Forces and potentials from energy bounds for ¹A₁′, ³E₁′ and ¹E₁′ in two electrons on five charges 2/3 (regular pentagon, R = 2.5 bohr)

Two electrons move in the continuum around fixed point charges: X(1), X(2), X(3), X(4) and X(5) go round a regular pentagon of side R, where R = 2.5. In atomic units Ĥ = h₁ + h₂ + 1/r₁₂, with h = −∇²/2 − (2/3)/r_X(1) − (2/3)/r_X(2) − (2/3)/r_X(3) − (2/3)/r_X(4) − (2/3)/r_X(5). Energies omit the Coulomb energy among the centres, 5·(4/9)/2.5 + 5·(4/9)/4.045 ≈ 1.438. The point group is D5h, with X(1) at (2.13, 0, 0) and the others placed by symmetry. In each of the sectors ¹A₁′ (totally symmetric), ³E₁′ (transforming like x) and ¹E₁′, the levels are E₀ ≤ E₁ ≤ …, with each multiplet counted once. What does an enclosure of E₀ prove about the exact state?

Bounds are rounded outwards (lower ones and ρ down, upper ones up), and the factor 2λ + 2c − s is rounded up. Relative widths come from the printed numbers.

Certified lower bounds on the levels of h include −1.2468 (1a₁′), −0.9934 (1e₁′), −0.6828 (1e₂′), −0.6118 (2a₁′) and −0.4737 (2e₁′). Their sums bound the levels of Ĥ, as the repulsion is positive. Bazley's projection, 1/r₁₂ ≥ (Q r₁₂ Q)⁻¹ with Q spanned by the pairs of 38 orbitals, restores part of it:

sector | some low configurations without repulsion | Bazley's E₀ ≥ | Bazley's E₁ ≥
¹A₁′ | (1a₁′)² −2.4936, (1e₁′)² −1.9868, 1a₁′ 2a₁′ −1.8586 | −2.1147 | −1.6201
³E₁′ | 1a₁′ 1e₁′ −2.2402, 1a₁′ 2e₁′ −1.7205, 1e₁′ 1e₂′ −1.6762 | −1.9586 | −1.5293
¹E₁′ | 1a₁′ 1e₁′ −2.2402, 1a₁′ 2e₁′ −1.7205, 1e₁′ 1e₂′ −1.6762 | −1.8277 | −1.5231

A normalized ψ of K correlated Gaussians has λ = ⟨Ĥ⟩ and r = (Ĥ − λ)ψ. Even with half its kinetic energy, h is certified to stay above −1.5. So with T the electrons' kinetic energy and any s > 0, Ĥ + c ≥ (T + s)/2 for c = 3 + s/2. Given ρ ≤ E₁ and μ ≥ ⟨r|(Ĥ + c)⁻¹|r⟩, the weighted Temple inequality bounds λ − E₀ by ε = μ(ρ + c)/(ρ − λ). Where Bazley's bound on E₀ is closer, ε is the distance to that. The part χ of ψ orthogonal to the exact state lies above ρ and has ⟨χ|Ĥ − E₀|χ⟩ ≤ ε, so ‖χ‖² ≤ b = ε/(ρ − λ) and ⟨χ|T|χ⟩ ≤ τ = 2ε + (2λ + 2c − s)b. By hydrogen's inequality ⟨χ|1/r|χ⟩ ≤ ‖χ‖‖∇χ‖, its 1/r₁₂ is at most √(bτ), and its Σ1/r over both electrons twice that. For an operator A ≥ 0, √⟨A⟩ obeys the triangle inequality, so the exact mean lies between the two values (√⟨ψ|A|ψ⟩ ± √⟨χ|A|χ⟩)², once the larger is divided by 1 − b. Each step is rounded outwards, with μ covering the rounding of λ, and each ± has one more unit in its last digit for the rounding of the root before it. Each Σ1/r is averaged over equivalent centres.

¹A₁′ has ρ = −1.621, s = 0.5 and c = 3.25. Some smaller bases give:

K | λ | μ | ε | b | τ | √(T in ψ) ± √τ | exact T
16 | −2.10888 | 0.000401 | 0.00134 | 0.00275 | 0.00761 | 0.7560 ± 0.0874 | [0.44, 0.72]
32 | −2.109011 | 5.15×10⁻⁵ | 0.000172 | 0.000353 | 0.000976 | 0.7561 ± 0.0314 | [0.525, 0.621]
64 | −2.1090281 | 4.52×10⁻⁶ | 0.0000151 | 3.10×10⁻⁵ | 8.57×10⁻⁵ | 0.75614 ± 0.00927 | [0.557, 0.586]

At K = 128 (80 s), λ = −2.10902951 and μ = 4.69×10⁻⁷. Rounding up, ε = 0.00000157, b = 0.00000157/0.48802951 = 3.22×10⁻⁶, τ = 2·0.00000157 + 1.79·3.22×10⁻⁶ = 8.91×10⁻⁶ and √(bτ) = 5.36×10⁻⁶.

A | mean in ψ | its root ± √(bound in χ) | exact mean | relative width
T | 0.571751 | 0.75614 ± 0.00300 | [0.5672, 0.5763] | 1.6%
1/r₁₂ | 0.333450 | 0.57745 ± 0.00233 | [0.3307, 0.3362] | 1.6%
Σ1/r_X(1) | 0.904269 | 0.95093 ± 0.00329 | [0.898, 0.911] | 1.4%

³E₁′ has ρ = −1.53, s = 0.5 and c = 3.25. Some smaller bases give:

K | λ | μ | ε | b | τ | √(T in ψ) ± √τ | exact T
16 | −1.95649 | 0.000794 | 0.00211 | 0.00495 | 0.0146 | 0.861 ± 0.122 | [0.54, 0.98]
32 | −1.956753 | 0.000115 | 0.000464 | 0.00109 | 0.00321 | 0.8611 ± 0.0568 | [0.64, 0.85]
64 | −1.9567915 | 1.51×10⁻⁵ | 0.0000609 | 0.000143 | 0.000421 | 0.8611 ± 0.0207 | [0.706, 0.778]

At K = 128 (73 s), λ = −1.95679636 and μ = 2.09×10⁻⁶. Rounding up, ε = 0.00000843, b = 0.00000843/0.42679636 = 1.98×10⁻⁵, τ = 2·0.00000843 + 2.09·1.98×10⁻⁵ = 5.83×10⁻⁵ and √(bτ) = 3.40×10⁻⁵.

A | mean in ψ | its root ± √(bound in χ) | exact mean | relative width
T | 0.741450 | 0.86107 ± 0.00765 | [0.728, 0.755] | 3.6%
1/r₁₂ | 0.268808 | 0.51847 ± 0.00585 | [0.262, 0.275] | 4.8%
Σ1/r_X(1) | 0.890116 | 0.94346 ± 0.00826 | [0.874, 0.906] | 3.6%

¹E₁′ has ρ = −1.524, s = 0.5 and c = 3.25. Some smaller bases give:

K | λ | μ | ε | b | τ | √(T in ψ) ± √τ | exact T
16 | −1.8174 | 0.00185 | 0.0103 | 0.0352 | 0.105 | 0.829 ± 0.326 | [0.2, 1.4]
32 | −1.81805 | 0.000331 | 0.00195 | 0.00664 | 0.0197 | 0.829 ± 0.142 | [0.47, 0.95]
64 | −1.818159 | 4.08×10⁻⁵ | 0.000240 | 0.000816 | 0.00242 | 0.8294 ± 0.0493 | [0.60, 0.78]

At K = 128 (76 s), λ = −1.8181724 and μ = 4.91×10⁻⁶. Rounding up, ε = 0.0000289, b = 0.0000289/0.2941724 = 9.83×10⁻⁵, τ = 2·0.0000289 + 2.37·9.83×10⁻⁵ = 0.000291 and √(bτ) = 0.000170.

A | mean in ψ | its root ± √(bound in χ) | exact mean | relative width
T | 0.68799 | 0.8295 ± 0.0172 | [0.659, 0.717] | 8.4%
1/r₁₂ | 0.35620 | 0.5968 ± 0.0132 | [0.340, 0.373] | 9.3%
Σ1/r_X(1) | 0.85871 | 0.9267 ± 0.0186 | [0.824, 0.894] | 8.2%

The total energy E is E₀ ∈ [λ − ε, λ] plus the centres' own [1.4382, 1.4383]. The virial theorem gives the force on a uniform stretch, −R dE/dR = E + ⟨T⟩:

state | E | E + ⟨T⟩ | dE/dR | the frame tends to
¹A₁′ | [−0.6709, −0.6707] | [−0.1037, −0.0944] | [0.0377, 0.0415] | shrink
³E₁′ | [−0.5187, −0.5184] | [0.2093, 0.2366] | [−0.095, −0.083] | expand
¹E₁′ | [−0.3801, −0.3798] | [0.2789, 0.3372] | [−0.135, −0.111] | expand

The exact means are ordered (with chains of overlapping ones in braces) as follows.
T: ¹A₁′ < ¹E₁′ < ³E₁′
1/r₁₂: ³E₁′ < ¹A₁′ < ¹E₁′
Σ1/r_X(1): {¹E₁′, ³E₁′, ¹A₁′}, where ¹E₁′ lies below ¹A₁′